Charge transfer with three strictly correlated electrons on 6 sites of a square lattice

A finite lattice model has three electrons, at most two per site. The sites are A (0,0), B (1,0), C (2,0), D (3,0), E (0,1), F (1,1):

  A B C D
  E F

The softened Coulomb pair energy 120/√(r² + 2) is rounded to w = 69, 60, 49, 45, 36, 35 at squared distances r² = 1, 2, 4, 5, 9, 10. A pair on one site has w = 85. For 0 ≤ x ≤ 0.9 the mean occupations are ρ = A 0.9 − x, B 0.5, C 0.4, D 0.6, E 0.6, F x. A plan is a mixture of configurations (lists of occupied sites) with these means, and V(x) is the least mean repulsion of any plan.

The pair energies are
   A  B  C  D  E  F
A 85 69 49 36 69 60
B    85 69 49 60 69
C       85 69 45 60
D          85 35 45
E             85 69
F                85

Lower bounds. For a potential u on the sites, let c be the least of repulsion minus summed u over the 50 configurations. Averaging over a plan gives V(x) ≥ c + Σ u_i ρ_i(x), a line of slope u_F − u_A. Each u below is optimal at the stated x, and a configuration that attains c is in brackets.
1. At x = 0, u = (19, 23, 23, 0, 9, 10) has c = 154 − 42 = 112 (ABD) and Σuρ = 43.2 − 9x, so V ≥ 155.2 − 9x.
2. At x = 0.9, u = (0, 22, 27, 2, 8, 27) has c = 141 − 29 = 112 (ADF) and Σuρ = 27.8 + 27x, so V ≥ 139.8 + 27x.
3. Lines 1 and 2 cross at x ≈ 0.43, where u = (16, 25, 28, 0, 21, 27) has c = 163 − 65 = 98 (ACE) and Σuρ = 50.7 + 11x, so V ≥ 148.7 + 11x.
4. Lines 1 and 3 cross at x ≈ 0.33, where u = (19, 28, 28, 0, 9, 15) has c = 154 − 47 = 107 (ABD) and Σuρ = 47.7 − 4x, so V ≥ 154.7 − 4x.
5. Lines 2 and 3 cross at x ≈ 0.56, where u = (3, 25, 28, 0, 8, 27) has c = 169 − 58 = 111 (ACF) and Σuρ = 31.2 + 24x, so V ≥ 142.2 + 24x.

Upper bounds. At both ends, and wherever the highest line changes, a plan attains it:
x = 0: 0.4 ABD + 0.4 ACE + 0.1 ADE + 0.1 BDE costs 0.4·154 + 0.4·163 + 0.1·140 + 0.1·144 = 155.2.
Lines 1 and 4, x = 0.5/5 = 0.1: 0.4 ACE + 0.3 ABD + 0.2 BDE + 0.1 ADF costs 0.4·163 + 0.3·154 + 0.2·144 + 0.1·141 = 154.3.
Lines 4 and 3, x = 6/15 = 0.4: 0.5 BDE + 0.3 ACF + 0.1 ACE + 0.1 ADF costs 0.5·144 + 0.3·169 + 0.1·163 + 0.1·141 = 153.1.
Lines 3 and 5, x = 6.5/13 = 0.5: 0.5 BDE + 0.3 ACF + 0.1 ADF + 0.1 CEF costs 0.5·144 + 0.3·169 + 0.1·141 + 0.1·174 = 154.2.
Lines 5 and 2, x = 2.4/3 = 0.8: 0.4 CEF + 0.3 BDF + 0.2 BDE + 0.1 ADF costs 0.4·174 + 0.3·163 + 0.2·144 + 0.1·141 = 161.4.
x = 0.9: 0.4 BDF + 0.4 CEF + 0.1 BDE + 0.1 DEF costs 0.4·163 + 0.4·174 + 0.1·144 + 0.1·149 = 164.1.
Mixing neighbouring plans attains it in between, so V is exact throughout. Its greatest sag below its end-to-end chord is 6.06, and relative to that the largest gap was 34% with 2 lines, 19% with 3 and 12% with 4.

At a kink two potentials are optimal, so their difference stops a combination of counts n from fluctuating:
x | slope | in every optimal plan
0.1 | −9 → −4 | n(BCF) = 1
0.4 | −4 → 11 | 5n(EF) + n(CD) = 6
0.5 | 11 → 24 | n(AE) = 1
0.8 | 24 → 27 | 5n(D) + 3n(EF) + 2n(C) = 8, and also n(ABC) = 1
For any bias b between −4 and 11, V(x) − bx is least at x = 0.4.